A lower bound worked in full for cyanogen chloride (ClCN) with Cl–C–N at 90°, (4e, 4o)

The model geometry is linear, with these bond lengths in Å: C–Cl 1.63; C–N 1.16. From there the angle Cl–C–N is set to 90°. H is the Coulomb Hamiltonian of 4 electrons in the 4 natural orbitals of a ¹A′ CASSCF/cc-pVDZ solution, with 13 inner orbitals (11 a′, 2 a″) kept full.

Orbitals (Cs labels; main atomic weights):
1 (a″): π(C–N); N 2p 60%, C 2p 38%
2 (a′): in-plane π(C–N); C 2p 45%, N 2p 28%
3 (a′): in-plane π*(C–N); N 2p 61%, C 2p 22%
4 (a″): π*(C–N); C 2p 59%, N 2p 39%

With E_pq = Σ_σ a†_pσ a_qσ, and leaving out the constant energy of the nuclei and inner orbitals, H = Σ h_pq E_pq + ½ Σ (pq|rs)(E_pq E_rs − δ_qr E_ps). The integrals below, rounded to whole millihartrees (mEh), define this finite model, whose lower bounds say nothing about the continuum. Those not related to them by permutation symmetry are zero.
h₁₁ = −1969, h₂₂ = −1922, h₃₃ = −1655, h₄₄ = −1579, h₁₄ = −46, h₂₃ = −38
(11|11) = 552, (22|22) = 519, (33|33) = 558, (44|44) = 569, (11|22) = 452, (11|33) = 496, (11|44) = 536, (22|33) = 496, (22|44) = 491, (33|44) = 508
(12|12) = 23, (13|13) = 18, (14|14) = 156, (23|23) = 157, (24|24) = 41, (34|34) = 24
(11|14) = 69, (11|23) = 57, (12|13) = 4, (12|24) = −14, (12|34) = 21, (13|24) = 18, (13|34) = 6, (14|22) = −26, (14|23) = 119, (14|33) = 62, (14|44) = 19, (22|23) = −48, (23|33) = 52, (23|44) = 6, (24|34) = −11

Enclose its lowest singlet energy E by a trial state and a certificate short enough to check.

Energy bounds are rounded outwards (lower ones down, upper ones up), and floors on eigenvalues and the certificate's constant are rounded down. Gaps come from the printed energies.

The determinant Φ with occupations |2200⟩ has E₀ = 2h₁₁ + 2h₂₂ + (11|11) + (22|22) + 4(11|22) − 2(12|12) = −4949. These orthogonal functions have its spin:
E₃₂E₄₁Φ, with squared norm 4 and coupling to Φ −2(13|24) + 4(14|23) = 440
E₃₂²Φ/2, with coupling to Φ (23|23) = 157, lies −2h₂₂ + 2h₃₃ − (22|22) + (33|33) − 4(11|22) + 4(11|33) + 2(12|12) − 2(13|13) = 759 above it
E₄₁²Φ/2, with coupling to Φ (14|14) = 156
E₃₁²E₄₂²Φ/4, with coupling to Φ 0
E₄₂²Φ/2, with coupling to Φ (24|24) = 41
On Φ and these, H − E₀ has the lower triangle [0; 440, 4252; 157, 434, 759; 156, 434, 0, 917; 0, 440, 156, 157, 1592; 41, −78, 24, 23, 18, 806]. The coefficients 1, −0.07, −0.16, −0.13, 0.05, −0.05 give E ≤ −4949 − 84.6921/1.0671 ≤ −5028.36. Full CI, which is numerically exact, gives E ≤ −5033.607, so the correlation energy E₀ − E is 84.607 mEh.

On 4 electrons, H is a sum over pairs of K = (h + h′)/3 + v, where h and h′ act on the pair's two electrons and v is their repulsion. A singlet has on average 3 singlet and 3 triplet pairs. Each costs at least K's lowest eigenvalue for its spin (the D condition). The normalized pair 11 has 2×(−1969)/3 + 552 = −760.7, and 12 has (−1969 − 1922)/3 + 452 ± 23. Here are K's blocks, as rounded lower triangles, each with a floor on its eigenvalues that was proved by exact elimination.
Singlet 11, 14, 22, 23, 33, 44: [−760.7; 75.9, −490.7; 23.0, −19.8, −762.3; 5.7, 39.0, −85.8, −539.3; 18.0, 8.5, 157.0, 55.6, −545.3; 156.0, 5.2, 41.0, −15.6, 24.0, −483.7] ≥ −878.0
Singlet 12, 13, 24, 34: [−822.0; 48.3, −694.0; −55.3, 140.0, −635.0; 137.0, 52.7, −17.7, −546.0] ≥ −905.7
Triplet 12, 13, 24, 34: [−868.0; 40.3, −730.0; 27.3, −98.0, −717.0; −101.0, −40.7, 4.3, −594.0] ≥ −916.7
Triplet 14, 23: [−802.7; 3.0, −853.3] ≥ −853.6
So E ≥ −3×905.7 − 3×916.7 = −5467.2, a gap of 512% of the correlation energy.

Holes give the Q condition. The full shell has the Fock elements F₁₁ = −1969 + 552 + 2×452 − 23 + 2×496 − 18 + 2×536 − 156 = 1354, F₂₂ = −1922 + 519 + 2×452 − 23 + 2×496 − 157 + 2×491 − 41 = 1254, F₃₃ = −1655 + 558 + 2×496 − 18 + 2×496 − 157 + 2×508 − 24 = 1704, F₄₄ = −1579 + 569 + 2×536 − 156 + 2×491 − 41 + 2×508 − 24 = 1839, F₁₄ = 122 and F₂₃ = 99, and the energy tr(h + F) = −974. Its 4 holes have −F for h and the same repulsion, and form 3 singlet and 3 triplet pairs.
Singlet 11, 14, 22, 23, 33, 44: [−350.7; 40.1, −372.3; 23.0, −19.8, −317.0; 5.7, 39.0, −114.6, −333.0; 18.0, 8.5, 157.0, 26.9, −578.0; 156.0, −30.6, 41.0, −15.6, 24.0, −657.0] ≥ −730.2
Singlet 12, 13, 24, 34: [−394.3; 28.0, −505.3; −80.7, 140.0, −499.0; 137.0, 27.3, −38.0, −649.0] ≥ −711.7
Triplet 12, 13, 24, 34: [−440.3; 20.0, −541.3; 52.7, −98.0, −581.0; −101.0, −15.3, −16.0, −697.0] ≥ −732.4
Triplet 14, 23: [−684.3; 3.0, −647.0] ≥ −684.6
So E ≥ −974 − 3×730.2 − 3×732.4 = −5361.8, a gap of 388%.

Subtracting squares first does better. Let γ_pq = ⟨E_pq⟩ and Γ_pq,rs = Σ_στ ⟨a†_pσ a†_qτ a_sτ a_rσ⟩ = Γ_qp,sr = Γ_rs,pq in a real state, so that ⟨H⟩ = Σ h_pq γ_pq + ½ Σ (pr|qs) Γ_pq,rs. ‖B‖² is ⟨B†B⟩ summed over any spin components, and P†_pq = a†_p↑a†_q↓ + a†_q↑a†_p↓ (one term if p = q).
s₁ = ‖E₂₃ + 0.95E₁₄ + 0.36E₃₂ + 0.31E₄₁‖² = 0.0961γ₁₁ + 0.1296γ₂₂ + γ₃₃ + 0.9025γ₄₄ + 0.9986Γ₁₄,₄₁ + 1.1296Γ₂₃,₃₂ + 0.589Γ₁₁,₄₄ + 1.304Γ₁₂,₄₃ + 2.1232Γ₁₃,₄₂ + 0.72Γ₂₂,₃₃
s₂ = ‖P†₂₂ − 0.67P†₂₃ + 0.14P†₃₃‖² = 1.9174 − 1.4489γ₂₂ − 0.4685γ₃₃ + 1.5276γ₂₃ + 0.5Γ₂₂,₂₂ + 0.4489Γ₂₃,₂₃ + 0.4489Γ₂₃,₃₂ + 0.0098Γ₃₃,₃₃ − 1.34Γ₂₂,₂₃ + 0.14Γ₂₂,₃₃ − 0.1876Γ₂₃,₃₃
s₃ = ‖P†₁₂ − 0.7P†₂₄ + 0.4P†₁₃ + 0.2P†₃₄‖² = 3.38 − 1.16γ₁₁ − 1.49γ₂₂ − 0.2γ₃₃ − 0.53γ₄₄ + 1.24γ₁₄ − 0.52γ₂₃ + Γ₁₂,₁₂ + Γ₁₂,₂₁ + 0.16Γ₁₃,₁₃ + 0.16Γ₁₃,₃₁ + 0.49Γ₂₄,₂₄ + 0.49Γ₂₄,₄₂ + 0.04Γ₃₄,₃₄ + 0.04Γ₃₄,₄₃ + 0.8Γ₁₂,₁₃ − 1.4Γ₁₂,₂₄ + 0.8Γ₁₂,₃₁ + 0.4Γ₁₂,₃₄ − 1.4Γ₁₂,₄₂ + 0.4Γ₁₂,₄₃ − 0.56Γ₁₃,₂₄ + 0.16Γ₁₃,₃₄ − 0.56Γ₁₃,₄₂ + 0.16Γ₁₃,₄₃ − 0.28Γ₂₄,₃₄ − 0.28Γ₂₄,₄₃
s₄ = ‖P†₁₁ + 0.44P†₁₄ + 0.14P†₄₄ + 0.03P†₂₃‖² = 1.4086 − 1.1936γ₁₁ − 0.0009γ₂₂ − 0.0009γ₃₃ − 0.2132γ₄₄ − 1.0032γ₁₄ + 0.5Γ₁₁,₁₁ + 0.1936Γ₁₄,₁₄ + 0.1936Γ₁₄,₄₁ + 0.0009Γ₂₃,₂₃ + 0.0009Γ₂₃,₃₂ + 0.0098Γ₄₄,₄₄ + 0.88Γ₁₁,₁₄ + 0.06Γ₁₁,₂₃ + 0.14Γ₁₁,₄₄ + 0.0264Γ₁₄,₂₃ + 0.0264Γ₁₄,₃₂ + 0.1232Γ₁₄,₄₄ + 0.0084Γ₂₃,₄₄
s₅ = ‖P†₂₂ + 0.22P†₃₃ + 0.15P†₁₁ + 0.14P†₄₄‖² = 1.0905 − 0.0225γ₁₁ − γ₂₂ − 0.0484γ₃₃ − 0.0196γ₄₄ + 0.01125Γ₁₁,₁₁ + 0.5Γ₂₂,₂₂ + 0.0242Γ₃₃,₃₃ + 0.0098Γ₄₄,₄₄ + 0.15Γ₁₁,₂₂ + 0.033Γ₁₁,₃₃ + 0.021Γ₁₁,₄₄ + 0.22Γ₂₂,₃₃ + 0.14Γ₂₂,₄₄ + 0.0308Γ₃₃,₄₄
s₆ = ‖E₁₃ − 0.53E₄₃ − 0.44E₁₂‖² = 0.1936γ₂₂ + 1.2809γ₃₃ − 0.88γ₂₃ + 0.1936Γ₁₂,₂₁ + Γ₁₃,₃₁ + 0.2809Γ₃₄,₄₃ − 0.88Γ₁₂,₃₁ + 0.4664Γ₁₃,₂₄ − 1.06Γ₁₃,₃₄
s₇ = ‖E₂₄ + 0.92E₂₁ + 0.79E₃₄‖² = 0.8464γ₁₁ + 1.6241γ₄₄ + 1.84γ₁₄ + 0.8464Γ₁₂,₂₁ + Γ₂₄,₄₂ + 0.6241Γ₃₄,₄₃ + 1.84Γ₁₂,₂₄ + 1.4536Γ₁₃,₂₄ + 1.58Γ₂₄,₄₃
s₈ = ‖E₁₄ + 0.24E₃₃ + 0.17E₃₂ + 0.16E₄₁‖² = 0.0256γ₁₁ + 0.0289γ₂₂ + 0.0576γ₃₃ + γ₄₄ + 0.0816γ₂₃ + 1.0256Γ₁₄,₄₁ + 0.0289Γ₂₃,₃₂ + 0.0576Γ₃₃,₃₃ + 0.32Γ₁₁,₄₄ + 0.34Γ₁₂,₄₃ + 0.0544Γ₁₃,₄₂ + 0.5568Γ₁₃,₄₃ + 0.0816Γ₂₃,₃₃
s₉ = ‖P†₂₃ − 0.91P†₂₂ + 0.52P†₁₄‖² = 3.3689 − 0.2704γ₁₁ − 1.8281γ₂₂ − γ₃₃ − 0.2704γ₄₄ + 1.82γ₂₃ + 0.2704Γ₁₄,₁₄ + 0.2704Γ₁₄,₄₁ + 0.41405Γ₂₂,₂₂ + Γ₂₃,₂₃ + Γ₂₃,₃₂ − 0.9464Γ₁₄,₂₂ + 1.04Γ₁₄,₂₃ + 1.04Γ₁₄,₃₂ − 1.82Γ₂₂,₂₃
s₁₀ = ‖E₁₂ + 0.85E₁₃ + 0.77E₄₃‖² = γ₂₂ + 1.3154γ₃₃ + 1.7γ₂₃ + Γ₁₂,₂₁ + 0.7225Γ₁₃,₃₁ + 0.5929Γ₃₄,₄₃ + 1.7Γ₁₂,₃₁ + 1.54Γ₁₃,₂₄ + 1.309Γ₁₃,₃₄

In ⟨H⟩ − 134s₁ − 83.8s₂ − 43s₃ − 133s₄ − 113s₅ − 53.2s₆ − 23s₇ − 81s₈ − 31s₉ − 5.8s₁₀, these coefficients change:
constant: −1.9174×83.8 − 3.38×43 − 1.4086×133 − 1.0905×113 − 3.3689×31 ≥ −721.03
γ₁₁: −1969 − 0.0961×134 + 1.16×43 + 1.1936×133 + 0.0225×113 − 0.8464×23 − 0.0256×81 + 0.2704×31 ≈ −1783.86
γ₂₂: −1922 − 0.1296×134 + 1.4489×83.8 + 1.49×43 + 0.0009×133 + 113 − 0.1936×53.2 − 0.0289×81 + 1.8281×31 − 5.8 ≈ −1602.53
γ₃₃: −1655 − 134 + 0.4685×83.8 + 0.2×43 + 0.0009×133 + 0.0484×113 − 1.2809×53.2 − 0.0576×81 + 31 − 1.3154×5.8 ≈ −1784.99
γ₄₄: −1579 − 0.9025×134 + 0.53×43 + 0.2132×133 + 0.0196×113 − 1.6241×23 − 81 + 0.2704×31 ≈ −1756.55
γ₁₄: −92 − 1.24×43 + 1.0032×133 − 1.84×23 ≈ −54.21
γ₂₃: −76 − 1.5276×83.8 + 0.52×43 + 0.88×53.2 − 0.0816×81 − 1.82×31 − 1.7×5.8 ≈ −207.73
Γ₁₁,₁₁: 276 − 0.5×133 − 0.01125×113 ≈ 208.23
Γ₁₂,₁₂: 452 − 43 = 409
Γ₁₂,₂₁: 23 − 43 − 0.1936×53.2 − 0.8464×23 − 5.8 ≈ −55.57
Γ₁₃,₁₃: 496 − 0.16×43 = 489.12
Γ₁₃,₃₁: 18 − 0.16×43 − 53.2 − 0.7225×5.8 ≈ −46.27
Γ₁₄,₁₄: 536 − 0.1936×133 − 0.2704×31 ≈ 501.87
Γ₁₄,₄₁: 156 − 0.9986×134 − 0.1936×133 − 1.0256×81 − 0.2704×31 ≈ −95.02
Γ₂₂,₂₂: 259.5 − 0.5×83.8 − 0.5×113 − 0.41405×31 ≈ 148.26
Γ₂₃,₂₃: 496 − 0.4489×83.8 − 0.0009×133 − 31 ≈ 427.26
Γ₂₃,₃₂: 157 − 1.1296×134 − 0.4489×83.8 − 0.0009×133 − 0.0289×81 − 31 ≈ −65.44
Γ₂₄,₂₄: 491 − 0.49×43 = 469.93
Γ₂₄,₄₂: 41 − 0.49×43 − 23 = −3.07
Γ₃₃,₃₃: 279 − 0.0098×83.8 − 0.0242×113 − 0.0576×81 ≈ 270.78
Γ₃₄,₃₄: 508 − 0.04×43 = 506.28
Γ₃₄,₄₃: 24 − 0.04×43 − 0.2809×53.2 − 0.6241×23 − 0.5929×5.8 ≈ −10.46
Γ₄₄,₄₄: 284.5 − 0.0098×133 − 0.0098×113 ≈ 282.09
Γ₁₁,₁₄: 138 − 0.88×133 = 20.96
Γ₁₁,₂₂: 23 − 0.15×113 = 6.05
Γ₁₁,₂₃: 8 − 0.06×133 = 0.02
Γ₁₁,₃₃: 18 − 0.033×113 ≈ 14.27
Γ₁₁,₄₄: 156 − 0.589×134 − 0.14×133 − 0.021×113 − 0.32×81 ≈ 30.16
Γ₁₂,₁₃: 114 − 0.8×43 = 79.6
Γ₁₂,₂₄: −28 + 1.4×43 − 1.84×23 = −10.12
Γ₁₂,₃₁: 8 − 0.8×43 + 0.88×53.2 − 1.7×5.8 ≈ 10.56
Γ₁₂,₃₄: 36 − 0.4×43 = 18.8
Γ₁₂,₄₂: −52 + 1.4×43 = 8.2
Γ₁₂,₄₃: 238 − 1.304×134 − 0.4×43 − 0.34×81 ≈ 18.52
Γ₁₃,₂₄: 42 + 0.56×43 − 0.4664×53.2 − 1.4536×23 − 1.54×5.8 ≈ −1.1
Γ₁₃,₃₄: 12 − 0.16×43 + 1.06×53.2 − 1.309×5.8 ≈ 53.92
Γ₁₃,₄₂: 238 − 2.1232×134 + 0.56×43 − 0.0544×81 ≈ −26.84
Γ₁₃,₄₃: 124 − 0.16×43 − 0.5568×81 ≈ 72.02
Γ₁₄,₂₂: −28 + 0.9464×31 ≈ 1.34
Γ₁₄,₂₃: 42 − 0.0264×133 − 1.04×31 ≈ 6.25
Γ₁₄,₃₂: 36 − 0.0264×133 − 1.04×31 ≈ 0.25
Γ₁₄,₄₄: 38 − 0.1232×133 ≈ 21.61
Γ₂₂,₂₃: −96 + 1.34×83.8 + 1.82×31 ≈ 72.71
Γ₂₂,₃₃: 157 − 0.72×134 − 0.14×83.8 − 0.22×113 ≈ 23.93
Γ₂₂,₄₄: 41 − 0.14×113 = 25.18
Γ₂₃,₃₃: 104 + 0.1876×83.8 − 0.0816×81 ≈ 113.11
Γ₂₃,₄₄: −22 − 0.0084×133 ≈ −23.12
Γ₂₄,₃₄: 12 + 0.28×43 = 24.04
Γ₂₄,₄₃: −22 + 0.28×43 − 1.58×23 = −46.3
Γ₃₃,₄₄: 24 − 0.0308×113 ≈ 20.52
Sharing each, unrounded, among its equal moments gives new integrals, and a new K.
Singlet 11, 14, 22, 23, 33, 44: [−772.79; 2.04, −773.29; 6.05, 0.95, −771.82; 0.01, 3.25, 2.45, −767.35; 14.27, 8.49, 23.93, 31.02, −648.44; 30.16, 2.51, 25.18, −16.35, 20.52, −606.85] ≥ −779.13
Singlet 12, 13, 24, 34: [−775.36; 10.46, −746.77; −10.00, −13.97, −652.83; 18.66, 53.93, −45.75, −684.69] ≥ −779.13
Triplet 12, 13, 24, 34: [−664.23; −0.10, −654.23; −0.12, 12.87, −646.69; 0.14, −0.01, 0.55, −663.78] ≥ −664.31
Triplet 14, 23: [−583.25; 3.00, −636.47] ≥ −636.64
So E ≥ −721.03 − 3×779.13 − 3×664.31 = −5051.35, a gap of 21%, and with the short trial state −5051.35 ≤ E ≤ −5028.36.

What each square buys, with the weights optimized afresh each time:
square | E ≥ with those up to it | E ≥ with all but it
s₁ | −5296 | −5248
s₂ | −5202.3 | −5097.1
s₃ | −5171.3 | −5110.7
s₄ | −5114.8 | −5115.1
s₅ | −5108.7 | −5092.9
s₆ | −5100.7 | −5097.3
s₇ | −5075.7 | −5087.0
s₈ | −5063.3 | −5073.9
s₉ | −5055.4 | −5063.3
s₁₀ | −5051.0 | −5055.4

A semidefinite program over all squares of aa, a†a† and a†a (DQG) certifies −5038.03 (a gap of 5.2%, in 0.02 s). Adding T1 and T2′, the sums of two squares of cubic operators whose three-electron terms cancel, gives −5034.146 (a gap of 0.64%, in 0.04 s).